H in an anisotropic trap: a two-sided bound from Temple's inequality, and the terms that raise the lower bound

An electron moves at distance r from a charge 1 fixed at the origin, and at distance ρ from the z axis. A harmonic trap centred on the origin has frequency 8 along z and 2 across. E is the ground-state energy. In atomic units
  H = −∇²/2 + V, with V = −1/r + 2ρ² + 32z².
The task is to bound E from both sides, without a basis set. Proved bounds are rounded outwards at each step, starting from unrounded values. The window and the final percentages come from the printed energies, and a number after “at most” is rounded up.

The configurations are 0 ≤ ρ ≤ r, and V = −1/r + 32r² − 30ρ². The lowest state is unique and has no nodes, so it is a function of r and ρ. With Δ = ∇²,
  |∇r|² = 1, |∇ρ|² = 1, ∇r·∇ρ = ρ/r, Δr = 2/r, Δρ = 1/ρ.

Let E₁ be the next level among states of this form, or the start of their continuum if there is none. On these states (H − E)(H − E₁) ≥ 0, as no level lies between. For a trial state with mean ⟨H⟩ < E₁ and variance σ² = ⟨H²⟩ − ⟨H⟩², that gives
  ⟨H⟩ − σ²/(E₁ − ⟨H⟩) ≤ E ≤ ⟨H⟩ (Temple's inequality).
E₁ may be replaced by a proved lower bound that is still above ⟨H⟩, but not by a variational estimate, which is too high. So first bound E₁ from below.

Share the kinetic energy between K = −κ∇²/2 − 1/r and L = −η²∇²/2 + 2ρ² + 32z², with κ + η² = 1.
Take K first. This is hydrogen-like, with levels −1/(2κn²), and among all states with this symmetry there is one with n = 1 below those with n = 2. So its two lowest levels are at least K₀ = −1/(2κ) and K₁ = −1/(8κ).
Now take L. This is an oscillator with frequencies 2η across the axis and 8η along it. So its two lowest levels are at least L₀ = 6η and L₁ = 10η.
By Weyl's inequality, E₁ is at least K₁ + L₀ and at least K₀ + L₁. Scan η from 0 to 0.95 in steps of 0.05. Some of the results, including the best, are:
  η | K₁ + L₀ | K₀ + L₁
  0 | −0.13 | −0.50
  0.3 | 1.66 | 2.45
  0.6 | 3.40 | 5.21
  0.9 | 4.74 | 6.36
  0.85 | 4.64 | 6.69
The best is η = 0.85, which proves E₁ ≥ 6.69.

Another way is to use 1/r ≤ 1/ρ, where ρ is the distance from the axis, and leave out the trap across it. The motions along and across the axis then separate. Across it, there is a two-dimensional hydrogen-like atom, with levels −1/(2n²), and with this angular momentum the lowest two have n = 1/2 and 3/2, and are −2 and −2/9. Along it, there is an oscillator of frequency 8, whose two lowest levels of this symmetry are 4 and 20. Exciting one or the other gives at least 3.77 or 18.00, which proves E₁ ≥ 3.77.

The better of these is E₁ ≥ 6.69. Now take ψ = P exp(−S). For any function g,
  H(g exp(−S)) = (Wg + ∇S·∇g − Δg/2) exp(−S), with W = V + ΔS/2 − |∇S|²/2.
The variance is the mean square of Hψ/ψ − ⟨H⟩, the deviation of the local energy. Each round shows how much of it lies in a few regions, but chooses its term by scanning a fixed list of 19 terms for P and 3 for S, with S limited to three terms in all. A constant in a denominator is tried at two values, and the better is used. Terms are ranked by the lower bound that they give. The best term, one of the next four, the one with the lowest ⟨H⟩ and a few drawn at random are shortlisted and optimized more thoroughly, and the best of them is kept. A large variational calculation, which is no part of the proof, is done first to set the regions and the constants, to measure gains and to judge when to stop.
The tables below are only computed. Those of the shortlists use unrounded values, and leave out near-ties with the best. For each state that is kept, P is optimized again after S is rounded, and ⟨H⟩ and σ² are enclosed by quadrature with rigorous error bounds.

Start with S = 3.1r and P = 1. The local energy is
  W = 2.1/r − 4.805 + 32r² − 30ρ²,
so its mean and variance follow from those of its terms, which are shown rounded:
  term | mean | covariances with the terms so far
  1/r | 3.1000 | 9.6100
  r² | 0.31217 | −0.4839, 0.14618
  ρ² | 0.20812 | −0.32258, 0.09745, 0.086625
Then ⟨H⟩ ≈ 5.451 and σ² ≤ 58.6. Temple's correction is at most 58.6/1.23 ≤ 47.7, which proves −42.3 ≤ E ≤ 5.46.

Round 1. Of four regions, which may overlap, those with the most variance are:
  region | probability | share of σ² | mean deviation there
  r < 0.2 | 13% | 46% | 8
  r > 1 | 5% | 32% | 10
  ρ < 0.15 | 17% | 48% | 6
With S = αr, some shortlisted terms for P have these values of ∇S·∇g − Δg/2:
  g = ρ⁴/(0.3 + r)²: −8ρ²/(0.3 + r)² + 4αρ⁴/(r(0.3 + r)²) + 10ρ⁴/(r(0.3 + r)³) − 2αρ⁴/(0.3 + r)³ − 3ρ⁴/(0.3 + r)⁴
  g = rρ²: −2r − 3ρ²/r + 3αρ²
  g = r²ρ²: −2r² − 7ρ² + 4αrρ²
  g = 1/(1 + r): 1/(r(1 + r)²) − α/(1 + r)² − 1/(1 + r)³
With all the parameters optimized again for each shortlisted term:
  term | its coefficient | ⟨H⟩ | σ² | lower bound
  r² − ρ² in S | 3.0 | 4.166 | 4.02 | 2.57
  ρ⁴/(0.3 + r)² in P | 43 | 5.291 | 33.8 | −18.9
  rρ² in P | −0.16 | 5.450 | 54.9 | −38.8
  r²ρ² in P | −0.082 | 5.412 | 55.4 | −37.9
  1/(1 + r) in P | −0.81 | 4.934 | 17.7 | −5.16
Keep r² − ρ² in S. Rounded, S = 1.7r + 3(r² − ρ²) and P = 1.
Then ⟨H⟩ ≈ 4.161 and σ² ≤ 4.02. Temple's correction is at most 4.02/2.52 ≤ 1.60, which proves 2.56 ≤ E ≤ 4.17.

Round 2. Of four regions, which may overlap, those with the most variance are:
  region | probability | share of σ² | mean deviation there
  r > 1 | 18% | 50% | 2.2
  ρ < 0.15 | 7% | 34% | 1.4
  ρ > 1 | 17% | 50% | 2.4
With S = αr + β(r² − ρ²), some shortlisted terms for P have these values of ∇S·∇g − Δg/2:
  g = ρ⁴: 4αρ⁴/r − 8ρ²
  g = r³: −6r + 3αr² + 6βr³ − 6βrρ²
With all the parameters optimized again for each shortlisted term:
  term | its coefficient | ⟨H⟩ | σ² | lower bound
  ρ² in S | 0.86 | 3.83482 | 0.0445 | 3.8192
  ρ⁴ in P | −0.0057 | 4.14394 | 3.49 | 2.77
  r³ in P | −0.027 | 4.10562 | 2.98 | 2.951
Keep ρ² in S. Rounded, S = 0.94r + 3.5(r² − ρ²) + 0.86ρ² and P = 1.
Then ⟨H⟩ ≈ 3.83485 and σ² ≤ 0.0448. Temple's correction is at most 0.0448/2.85 ≤ 0.0158, which proves 3.8190 ≤ E ≤ 3.8349.

Round 3. Of four regions, which may overlap, those with the most variance are:
  region | probability | share of σ² | mean deviation there
  r < 0.2 | 6% | 12% | 0.07
  r > 1 | 7% | 21% | −0.02
  ρ < 0.15 | 8% | 24% | −0.18
With S = αr + β(r² − ρ²) + γρ², some shortlisted terms for P have these values of ∇S·∇g − Δg/2:
  g = rρ²: −2r − 3ρ²/r + 3αρ² + 2βrρ² − 2βρ⁴/r + 4γrρ² + 2γρ⁴/r
  g = r²ρ²: −2r² − 7ρ² + 4αrρ² + 4βr²ρ² − 4βρ⁴ + 4γr²ρ² + 4γρ⁴
With all the parameters optimized again for each shortlisted term:
  term | its coefficient | ⟨H⟩ | σ² | lower bound
  ρ²/(r(1 + r)) in P | −0.069 | 3.83409 | 0.0273 | 3.8245
  ρ⁴/(0.3 + r)² in P | 0.32 | 3.83412 | 0.0310 | 3.8233
  rρ² in P | no gain (meaning under about 1% of what is left to gain)
  r²ρ² in P | no gain
Keep ρ²/(r(1 + r)) in P. Rounded, S = 0.9r + 3.55(r² − ρ²) + 0.86ρ² and P = 1 − 0.07ρ²/(r(1 + r)).
Then ⟨H⟩ ≈ 3.834107 and σ² ≤ 0.0274. Temple's correction is at most 0.0274/2.85 ≤ 0.00962, which proves 3.82448 ≤ E ≤ 3.83411.

Round 4. Of four regions, which may overlap, those with the most variance are:
  region | probability | share of σ² | mean deviation there
  r < 0.2 | 6% | 31% | 0.07
  r > 1 | 7% | 26% | 0.01
  ρ < 0.15 | 8% | 39% | −0.04
With S = αr + β(r² − ρ²) + γρ², some shortlisted terms for P have these values of ∇S·∇g − Δg/2:
  g = 1/(1 + r): 1/(r(1 + r)²) − α/(1 + r)² − 2βr/(1 + r)² + 2βρ²/(r(1 + r)²) − 2γρ²/(r(1 + r)²) − 1/(1 + r)³
  g = 1/(1 + r²): 3/(1 + r²)² − 2αr/(1 + r²)² − 4βr²/(1 + r²)² + 4βρ²/(1 + r²)² − 4γρ²/(1 + r²)² − 4r²/(1 + r²)³
  g = r³: −6r + 3αr² + 6βr³ − 6βrρ² + 6γrρ²
With all the parameters optimized again for each shortlisted term:
  term | its coefficient | ⟨H⟩ | σ² | lower bound
  1/(1 + r) in P | 17 | 3.83422 | 0.0188 | 3.8276
  1/(1 + r²) in P | −0.15 | 3.83427 | 0.0209 | 3.8270
  r³ in P | −0.049 | 3.83433 | 0.0234 | 3.8261
  ρ⁴/(0.3 + r)² in P | 0.20 | 3.83388 | 0.0223 | 3.8261
Keep 1/(1 + r) in P, although ρ⁴/(0.3 + r)² in P gives a lower ⟨H⟩. Rounded, S = 0.006r + 3.82(r² − ρ²) + 1.08ρ² and P = 1 − ρ²/(r(1 + r)) + 16/(1 + r).
Then ⟨H⟩ ≈ 3.834259 and σ² ≤ 0.0195. Temple's correction is at most 0.0195/2.85 ≤ 0.00685, which proves 3.82740 ≤ E ≤ 3.83426.

Round 5. Of four regions, which may overlap, those with the most variance are:
  region | probability | share of σ² | mean deviation there
  r < 0.2 | 6% | 20% | −0.05
  r > 1 | 7% | 22% | −0.07
  ρ < 0.15 | 8% | 35% | −0.14
With S = αr + β(r² − ρ²) + γρ², some shortlisted terms for P have these values of ∇S·∇g − Δg/2:
  g = ρ⁴/r: −8ρ²/r + 4ρ⁴/r³ + 3αρ⁴/r² − 2βρ⁴/r + 2βρ⁶/r³ + 8γρ⁴/r − 2γρ⁶/r³
  g = rρ⁴: −8rρ² − 5ρ⁴/r + 5αρ⁴ + 2βrρ⁴ − 2βρ⁶/r + 8γrρ⁴ + 2γρ⁶/r
  g = 1/(0.2 + r²): 3/(0.2 + r²)² − 2αr/(0.2 + r²)² − 4βr²/(0.2 + r²)² + 4βρ²/(0.2 + r²)² − 4γρ²/(0.2 + r²)² − 4r²/(0.2 + r²)³
With all the parameters optimized again for each shortlisted term:
  term | its coefficient | ⟨H⟩ | σ² | lower bound
  ρ⁴/r in P | 0.20 | 3.833652 | 0.0112 | 3.82972
  rρ⁴ in P | 0.022 | 3.833947 | 0.0170 | 3.82801
  1/(0.2 + r²) in P | no gain
  ρ⁴/(0.3 + r)² in P | 1.1 | 3.833509 | 0.00859 | 3.83050
  ρ²/(0.3 + r) in P | −0.23 | 3.833791 | 0.0130 | 3.82924
  ρ²/(0.2 + r²) in P | −0.29 | 3.833695 | 0.0117 | 3.82960
Keep ρ⁴/(0.3 + r)² in P. Rounded, S = 0.05r + 3.8(r² − ρ²) + 1.23ρ² and P = 1 − 0.4ρ²/(r(1 + r)) + 8/(1 + r) + 1.1ρ⁴/(0.3 + r)².
Then ⟨H⟩ ≈ 3.833512 and σ² ≤ 0.00872. Temple's correction is at most 0.00872/2.85 ≤ 0.00306, which proves 3.83045 ≤ E ≤ 3.83352.

Round 6. Of four regions, which may overlap, those with the most variance are:
  region | probability | share of σ² | mean deviation there
  r < 0.2 | 6% | 34% | 0.03
  r > 1 | 7% | 10% | 0.03
  ρ < 0.15 | 8% | 40% | −0.02
With S = αr + β(r² − ρ²) + γρ², some shortlisted terms for P have these values of ∇S·∇g − Δg/2:
  g = ρ⁴: −8ρ² + 4αρ⁴/r + 8γρ⁴
  g = r²: −3 + 2αr + 4βr² − 4βρ² + 4γρ²
With all the parameters optimized again for each shortlisted term:
  term | its coefficient | ⟨H⟩ | σ² | lower bound
  ρ²/(1 + r²) in P | −0.34 | 3.833406 | 0.00333 | 3.83224
  ρ⁴ in P | 0.013 | 3.833496 | 0.00661 | 3.83118
  r² in P | −1.6 | 3.833458 | 0.00537 | 3.83158
  r²ρ² in P | 0.013 | 3.833502 | 0.00713 | 3.83101
Keep ρ²/(1 + r²) in P. Rounded, S = −0.64r + 3.53(r² − ρ²) + 1.3ρ² and P = 1 + 0.046ρ²/(r(1 + r)) − 2.67/(1 + r) − 0.11ρ⁴/(0.3 + r)² − 0.33ρ²/(1 + r²).
Then ⟨H⟩ ≈ 3.833419 and σ² ≤ 0.00342. Temple's correction is at most 0.00342/2.85 ≤ 0.00120, which proves 3.83221 ≤ E ≤ 3.83342.

Round 7. Of four regions, which may overlap, those with the most variance are:
  region | probability | share of σ² | mean deviation there
  r < 0.2 | 6% | 37% | 0.05
  r > 1 | 7% | 34% | −0.01
  ρ < 0.15 | 8% | 41% | 0.01
With S = αr + β(r² − ρ²) + γρ², some shortlisted terms for P have these values of ∇S·∇g − Δg/2:
  g = ρ⁶/r⁴: −18ρ⁴/r⁴ + 18ρ⁶/r⁶ + 2αρ⁶/r⁵ − 8βρ⁶/r⁴ + 8βρ⁸/r⁶ + 12γρ⁶/r⁴ − 8γρ⁸/r⁶
  g = ρ²: −2 + 2αρ²/r + 4γρ²
  g = 1/(0.3 + r): 1/(r(0.3 + r)²) − α/(0.3 + r)² − 2βr/(0.3 + r)² + 2βρ²/(r(0.3 + r)²) − 2γρ²/(r(0.3 + r)²) − 1/(0.3 + r)³
With all the parameters optimized again for each shortlisted term:
  term | its coefficient | ⟨H⟩ | σ² | lower bound
  ρ⁶/r⁴ in P | −0.0095 | 3.833393 | 0.00315 | 3.83229
  ρ² in P | 0.030 | 3.833384 | 0.00292 | 3.83236
  r²ρ² in P | 0.0055 | 3.833373 | 0.00272 | 3.83242
  ρ⁴/(1 + r)² in P | 0.16 | 3.833378 | 0.00282 | 3.83239
  1/(0.3 + r) in P | −0.033 | 3.833383 | 0.00184 | 3.83274
Keep 1/(0.3 + r) in P, although r²ρ² in P gives a lower ⟨H⟩. Rounded, S = −0.7r + 3.62(r² − ρ²) + 1.45ρ² and P = 1 + 0.04ρ²/(r(1 + r)) − 2.71/(1 + r) − 0.17ρ⁴/(0.3 + r)² − 0.37ρ²/(1 + r²) − 0.034/(0.3 + r).
Then ⟨H⟩ ≈ 3.8333990 and σ² ≤ 0.00193. Temple's correction is at most 0.00193/2.85 ≤ 6.78×10⁻⁴, which proves 3.832720 ≤ E ≤ 3.833399.
Only seven rounds were planned, so stop here.

The window is 6.8×10⁻⁴ wide. The large variational calculation gives E ≈ 3.833332 and E₁ ≤ 8.63 (computed). So 90% of the window lies below E, and a better bound on E₁ could cut Temple's correction by at most 41%.